Testing six moments of three qubits

X, Y, Z are Pauli matrices. Does any state have these means?
  (a) ⟨X₂⟩ = −0.9, ⟨X₁X₂⟩ = 0.2, ⟨Z₁X₂⟩ = 0.3, ⟨Z₂Z₃⟩ = 0.5, ⟨Y₁Y₂Z₃⟩ = −0.4, ⟨Z₁Z₂Z₃⟩ = 0.1
  (b) ⟨X₂⟩ = −0.2, ⟨X₁X₂⟩ = 0.4, ⟨Z₁X₂⟩ = −0.2, ⟨Z₂Z₃⟩ = 0, ⟨Y₁Y₂Z₃⟩ = 0.4, ⟨Z₁Z₂Z₃⟩ = 0
  (c) ⟨X₂⟩ = −0.3, ⟨X₁X₂⟩ = 0.5, ⟨Z₁X₂⟩ = 0.8, ⟨Z₂Z₃⟩ = 0.6, ⟨Y₁Y₂Z₃⟩ = 0.6, ⟨Z₁Z₂Z₃⟩ = −0.4
  (d) ⟨X₂⟩ = 0.2, ⟨X₁X₂⟩ = 0.3, ⟨Z₁X₂⟩ = 0.5, ⟨Z₂Z₃⟩ = −0.7, ⟨Y₁Y₂Z₃⟩ = 0.5, ⟨Z₁Z₂Z₃⟩ = −0.9

(a) For A = x₁ + x₂·iY₁ + x₃·Z₁X₂ + x₄·Z₂Z₃ + x₅·iY₂Z₃ with real x, every state has ⟨A†A⟩ = xᵀMx ≥ 0. Here Mᵢⱼ is the real part of ⟨Oᵢ†Oⱼ⟩, for the operators O in A:
  M₁₁ = 1; M₁₂ = 0; M₁₃ = ⟨Z₁X₂⟩; M₁₄ = ⟨Z₂Z₃⟩; M₁₅ = 0
  M₂₂ = 1; M₂₃ = ⟨X₁X₂⟩; M₂₄ = 0; M₂₅ = ⟨Y₁Y₂Z₃⟩
  M₃₃ = 1; M₃₄ = 0; M₃₅ = −⟨Z₁Z₂Z₃⟩
  M₄₄ = 1; M₄₅ = ⟨X₂⟩
  M₅₅ = 1
With the given numbers, M = [[1, 0, 0.3, 0.5, 0], [0, 1, 0.2, 0, −0.4], [0.3, 0.2, 1, 0, −0.1], [0.5, 0, 0, 1, −0.9], [0, −0.4, −0.1, −0.9, 1]]. No principal 2 × 2 minor is negative. Completing squares,
  10xᵀMx = (2/5)(5x₂ + x₃ − 2x₅)² + (1/10)(10x₁ + 3x₃ + 5x₄)² + (3/10)(−x₃ + 5x₄ − 6x₅)² + (2/105)(21x₃ − 5x₅)² − (302/105)x₅².

The squared forms are independent, so a negative coefficient makes xᵀMx negative for some x, and no state has these means. For example, A = 1 − iY₁ − 2Z₂Z₃ − 2iY₂Z₃ demands 10 − 4⟨Z₂Z₃⟩ + 4⟨Y₁Y₂Z₃⟩ + 8⟨X₂⟩ ≥ 0, but 10 − 4·0.5 + 4·(−0.4) + 8·(−0.9) = −0.8.

(b) With the given numbers, M = [[1, 0, −0.2, 0, 0], [0, 1, 0.4, 0, 0.4], [−0.2, 0.4, 1, 0, 0], [0, 0, 0, 1, −0.2], [0, 0.4, 0, −0.2, 1]]. Completing squares,
  5xᵀMx = (1/5)(5x₁ − x₃)² + (1/5)(5x₄ − x₅)² + (1/30)(5x₂ + 12x₃)² + (1/30)(5x₂ + 12x₅)² + (10/3)x₂².

No square has a negative coefficient, which proves nothing by itself. But the means are those of |↑↑↑⟩ − |↑↓↑⟩ − 2|↓↑↑⟩ + 2|↓↑↓⟩ (with Z = 1 on ↑), of squared norm 10.

(c) With the given numbers, M = [[1, 0, 0.8, 0.6, 0], [0, 1, 0.5, 0, 0.6], [0.8, 0.5, 1, 0, 0.4], [0.6, 0, 0, 1, −0.3], [0, 0.6, 0.4, −0.3, 1]]. Completing squares,
  10xᵀMx = (2/5)(5x₁ + 4x₃ + 3x₄)² + (1/10)(10x₂ + 5x₃ + 6x₅)² + (1/110)(11x₃ − 48x₄ + 10x₅)² + (1/16610)(75x₄ + 302x₅)² − (4495/302)x₄².

No state has these means: A = 2 + iY₁ − 2Z₁X₂ − Z₂Z₃ demands 10 − 8⟨Z₁X₂⟩ − 4⟨Z₂Z₃⟩ − 4⟨X₁X₂⟩ ≥ 0, but 10 − 8·0.8 − 4·0.6 − 4·0.5 = −0.8.

(d) With the given numbers, M = [[1, 0, 0.5, −0.7, 0], [0, 1, 0.3, 0, 0.5], [0.5, 0.3, 1, 0, 0.9], [−0.7, 0, 0, 1, 0.2], [0, 0.5, 0.9, 0.2, 1]]. Completing squares,
  10xᵀMx = (1/10)(10x₁ + 5x₃ − 7x₄)² + (1/10)(10x₂ + 3x₃ + 5x₅)² + (1/30)(15x₃ + 4x₄ + 15x₅)² + (1/4110)(45x₃ + 137x₄)² − (954/685)x₃².

No state has these means: A = 2 − 2Z₁X₂ + Z₂Z₃ + 2iY₂Z₃ demands 13 − 8⟨Z₁X₂⟩ + 4⟨Z₂Z₃⟩ + 8⟨Z₁Z₂Z₃⟩ + 4⟨X₂⟩ ≥ 0, but 13 − 8·0.5 + 4·(−0.7) + 8·(−0.9) + 4·0.2 = −0.2.